Which solvable potential comes closest to a soft-core van der Waals well?

In the continuum in three dimensions, H = −∇² + V(r) (ħ = 1, mass ½), with V(r) = −200/(1 + r⁶). With n radial nodes, bound the levels (n = 0, ℓ = 3), (n = 1, ℓ = 2), (n = 0, ℓ = 6) and (n = 2, ℓ = 3) by pointwise comparison with solvable potentials. Errors, in brackets, are relative to the binding energy.

Bounds are rounded outwards (lower ones down, upper ones up). Errors and the gap come from the printed numbers.

Let U be V plus the centrifugal term. If U − W ≥ c everywhere, min–max puts each level above c plus W's level, and U − W ≤ c puts it below. Each c is proved in interval arithmetic, for rounded parameters. Only some of the forms tried are listed. On each side the last is the best, leaving aside any that barely improves on a simpler one. Errors are measured from the middle of the node count's interval.

For n = 0, ℓ = 3, U = −200/(1 + r⁶) + 12/r², and a validated node count gives −133.02 < E < −133.01.
- The Coulomb form, W = s(s − 1)/r² − b/r, has the level −b²/(2n + 2s)². With s = 4 and b = 49.2: W = 12/r² − 49.2/r and U − W ≥ −110.3, tightest at r ≈ 0.65. Adding −(49.2/8)² ≈ −37.8 gives E ≥ −149 (12%).
- The Morse form, W = α²b²(e^(−2α(r − s)) − 2e^(−α(r − s))), has the level −α²(b − n − ½)² if b > n + ½, on the whole line, which only lowers it. With α = 1.9, s = 0.598 and b = 6.62: W = 158.206084[e^(−3.8(r − 0.598)) − 2e^(−1.9(r − 0.598))] and U − W ≥ −1.18, tightest at r ≈ 0.33 and 0.69. Adding −(1.9·6.12)² ≈ −135.21 gives E ≥ −136.4 (2.5%).
- From below, the search found no gain from moving s away from 4 in the Coulomb form.
- Kratzer, with s = 14.1 and b = 602: W = 184.71/r² − 602/r and U − W ≤ 332.6, tightest at r ≈ 0.61 and 1.1. Adding −(602/28.2)² ≈ −455.72 gives E ≤ −123.1 (7.5%).
- The pseudoharmonic form, W = s(s − 1)/r² + b²r², has the level b(4n + 2s + 1). With s = 5.44 and b = 13.3: W = 24.1536/r² + 176.89r² and U − W ≤ −288.23, tightest at r ≈ 0.56 and 0.95. Adding 13.3·11.88 ≈ 158.00 gives E ≤ −130.2 (2.1%).
- The trigonometric Rosen–Morse form, W = s(s − 1)α²/sin²(αr) − bα cot(αr), has the level −b²/(2n + 2s)² + α²(n + s)² inside a wall at π/α. With α = 2.3, s = 4.82 and b = 12.8: W = 97.401596/sin²(2.3r) − 29.44 cot(2.3r) and U − W ≤ −252.61, tightest at r ≈ 0.51 and 0.79. Adding 11.086² − (12.8/9.64)² ≈ 121.14 gives E ≤ −131.4 (1.2%).
The gap is 3.8%. This is how far the two best curves lie from U:
r | 0.37 | 0.5 | 0.64 | 0.79 | 0.94
probability inside r | 2% | 16% | 50% | 85% | 98%
Morse, below | 1.05 | 3.84 | 0.61 | 2.94 | 18.49
trigonometric Rosen–Morse, above | 5.68 | 0.05 | 0.67 | 0.003 | 13.22

For n = 1, ℓ = 2, U = −200/(1 + r⁶) + 6/r², and a validated node count gives −104.98 < E < −104.97.
- Coulomb, with s = 3 and b = 48.9: W = 6/r² − 48.9/r and U − W ≥ −110.8, tightest at r ≈ 0.64. Adding −(48.9/8)² ≈ −37.4 gives E ≥ −149 (42%).
- Morse, with α = 1.9, s = 0.516 and b = 7.1: W = 181.9801[e^(−3.8(r − 0.516)) − 2e^(−1.9(r − 0.516))] and U − W ≥ −0.8, tightest at r ≈ 0.25, 0.72 and ∞. Adding −(1.9·5.6)² ≈ −113.21 gives E ≥ −114.1 (8.7%).
- Oscillator, with s = 3 and b = 10.3: W = 6/r² + 106.09r² and U − W ≤ −200, tightest at r ≈ 0 and 1.1. Adding 10.3·11 ≈ 113.3 gives E ≤ −86 (18%).
- Pseudoharmonic, with s = 3.7 and b = 12: W = 9.99/r² + 144r² and U − W ≤ −246.92, tightest at r ≈ 0.42 and 1.0. Adding 12·12.4 ≈ 148.80 gives E ≤ −98.1 (6.5%).
- Trigonometric Rosen–Morse, with α = 2.3, s = 3.81 and b = 18.1: W = 56.635269/sin²(2.3r) − 41.63 cot(2.3r) and U − W ≤ −219.16, tightest at r ≈ 0.38 and 0.88. Adding 11.063² − (18.1/9.62)² ≈ 118.85 gives E ≤ −100.3 (4.5%).

For n = 0, ℓ = 6, U = −200/(1 + r⁶) + 42/r², and a validated node count gives −67.39 < E < −67.38.
- Coulomb, with s = 7 and b = 127: W = 42/r² − 127/r and U − W ≥ −0.6, tightest at r ≈ 0.77 and ∞. Adding −(127/14)² ≈ −82.29 gives E ≥ −82.9 (23%).
- Morse, with α = 2.5, s = 0.729 and b = 3.91: W = 95.550625[e^(−5(r − 0.729)) − 2e^(−2.5(r − 0.729))] and U − W ≥ −0.04, tightest at r ≈ 0.35, 0.77 and ∞. Adding −(2.5·3.41)² ≈ −72.68 gives E ≥ −72.8 (8.0%).
- Trigonometric Rosen–Morse, with α = 1.5, s = 10.4 and b = 144: W = 219.96/sin²(1.5r) − 216 cot(1.5r) and U − W ≤ −261.14, tightest at r ≈ 0.63 and 0.90. Adding 15.6² − (144/20.8)² ≈ 195.43 gives E ≤ −65.7 (2.5%).
- Pseudoharmonic, with s = 8.24 and b = 13.9: W = 59.6576/r² + 193.21r² and U − W ≤ −308.88, tightest at r ≈ 0.91. Adding 13.9·17.48 ≈ 242.97 gives E ≤ −65.9 (2.2%).
- The Pöschl–Teller form, W = α²s(s − 1)/sinh²(αr) − α²b(b + 1) sech²(αr), has the level −α²(b − s − 2n)² if b > s + 2n. With α = 0.23, s = 8.34 and b = 272: W = 3.23830524/sinh²(0.23r) − 3928.1424 sech²(0.23r) and U − W ≤ 3611.28, tightest at r ≈ 0.64 and 0.90. Adding −(0.23·263.66)² ≈ −3677.43 gives E ≤ −66.1 (1.9%).

For n = 2, ℓ = 3, U = −200/(1 + r⁶) + 12/r², and a validated node count gives −37.58 < E < −37.57.
- Morse, with α = 2.4, s = 0.533 and b = 5.59: W = 179.989056[e^(−4.8(r − 0.533)) − 2e^(−2.4(r − 0.533))] and U − W ≥ −0.15, tightest at r ≈ 0.24, 0.82 and ∞. Adding −(2.4·3.09)² ≈ −55.00 gives E ≥ −55.2 (47%).
- Oscillator, with s = 4 and b = 10.3: W = 12/r² + 106.09r² and U − W ≤ −200, tightest at r ≈ 0 and 1.1. Adding 10.3·17 ≈ 175.10 gives E ≤ −24.9 (34%).
- Trigonometric Rosen–Morse, with α = 1.6, s = 5.99 and b = 80.4: W = 76.518656/sin²(1.6r) − 128.64 cot(1.6r) and U − W ≤ −165.83, tightest at r ≈ 0.39 and 1.1. Adding 12.784² − (80.4/15.98)² ≈ 138.12 gives E ≤ −27.7 (26%).
- Pseudoharmonic, with s = 4.36 and b = 11.6: W = 14.6496/r² + 134.56r² and U − W ≤ −236.22, tightest at r ≈ 1.1. Adding 11.6·17.72 ≈ 205.55 gives E ≤ −30.6 (19%).

By these comparisons, the step from (n = 0, ℓ = 3) up to (n = 1, ℓ = 2) is between 17 and 37, which proves their order.